Ground state of 10 particles with the inverse-cube repulsion 1/r³ on a sphere under gravity

10 identical classical particles lie on the sphere ρ² + z² = 1, each with the energy U = 10(1 + z) (ρ is the distance from the z axis). Each of the 45 pairs adds v = 1/r³, with r the straight-line distance. Enclose the lowest energy E₀ over all configurations.

Bounds are rounded outwards (lower ones down, upper ones up). Gaps come from the printed bounds.

The tangent in r² at r = 1.49 gives v ≥ 0.75575 − 0.20425r² (rounded outwards). All points lie in a ball of squared radius 1, so Σ_pairs r² ≤ 100, while U ≥ 0, and E₀ ≥ 13.5.

The best of 600 numerical descents (point group C2v), with its particles grouped by place on the meridian, and with distances and energies from the unrounded positions:
particles | ρ | z | azimuths φ (°) | nearest r | ΣU | Σv within
2 | 0.997 | −0.081 | 121 301 | 0.8 | 18.37 | 0.13
4 | 0.944 | −0.33 | 0 61 180 241 | 0.832 | 26.79 | 3.01
2 | 0.618 | −0.786 | 121 301 | 0.767 | 4.27 | 0.53
2 | 0.44 | −0.898 | 31 211 | 0.767 | 2.04 | 1.47
Pairs between rows add 4.89 (1 with 2), 4.27 (1 with 3), 1.58 (1 with 4), 6.13 (2 with 3), 8.24 (2 with 4), 8.88 (3 with 4). The total, verified and rounded up, gives E₀ ≤ 90.60.

Let K(x, x′) = Σ_m K_m(s, s′) cos m(φ − φ′), s being the place on the meridian. If each K_m is a positive semidefinite form in a few functions of s, then Σ_ij K, with i = j included, is a sum of squares. Subtracting it and sharing the one-body terms among the pairs gives E₀ ≥ 45 min [v − 2K(x, x′) + W(x) + W(x′)] with W = [U − K(x, x)]/9. With functions adapted to the trial configuration above, a semidefinite program picks K at sampled positions, and the minimum is then bounded rigorously on small cells that cover all positions. Its dual, the relaxed optimum, is a pair distribution that no configuration need have. The table gives its (uncertified) particle count and mean z in zones cut midway between the rows above, omitting zones with under 0.01 and merging neighbours whose means nearly coincide. Gaps are relative to 10a|v′(a)| = 58.6, with a = 0.800 the median nearest distance.
functions for m = 0, 1, … | relaxed optimum | lower bound | gap | seconds
4 1 1 | 2.24 at −0.08, 0.19 at −0.29, 7.08 at −0.81, 0.49 at −0.89 | 67.9 | 39% | 4.0
5 2 1 1 | 1.51 at 0.12, 0.22 at −0.35, 7.93 at −0.72, 0.34 at −0.87 | 77.7 | 22% | 4.1
7 4 3 2 1 | 1.13 at −0.07, 4.55 at −0.33, 2.26 at −0.74, 2.06 at −0.9 | 88.72 | 3.2% | 4.5
9 6 5 4 3 2 1 1 | 1.96 at −0.16, 4.2 at −0.33, 1.43 at −0.78, 2.41 at −0.88 | 90.16 | 0.75% | 5.5
11 9 8 7 6 5 4 3 2 1 | 2.68 at −0.17, 3.84 at −0.39, 3.48 at −0.86 | 90.27 | 0.56% | 8.1

A harmonic costs nothing on a thin ring where its own sum vanishes. On the trial's largest row, the unrounded angles give Σ_ij cos m(φ − φ′) = 0, 3.7, 0, 4.63, 0, 15.93, 0, 2.83, 0 for m = 1 to 9. Of the best kernel's gap of 0.33 (with shares from unrounded values), 27% is the trial's Σ_ij K, led by m = 0 (12%), m = 2 (8%) and m = 8 (6%). Passing from sampled positions to whole cells loses 14%, and the rest is pairs above the minimum.

The number n of particles with z > cos(13π/16) ≈ −0.831 is 8 in the trial and 6.97 in the best kernel's relaxed optimum. Adding up the table's zones by their means would give 6.52, but the cut runs through a zone. Once n is fixed, pairs with two, one or no particles there can have separate minima. For n = 8 a new kernel gives 28 × 2.00675 + 16 × 2.00533 + 1 × 2.00295 ≥ 90.27. One more kernel is made for n = 0 to 7 together and one for n = 9 to 10 together (21 s in all), and each n takes the best bound from any kernel, the earlier ones included:
n | E, at least
0 to 1 | 90.28
2 to 6 | 90.27
7 to 8 | 90.28
9 | 90.30
10 | 90.41
No value of n is ruled out. In all, 90.27 ≤ E₀ ≤ 90.60, a gap of 0.56% against the tangent's 132%.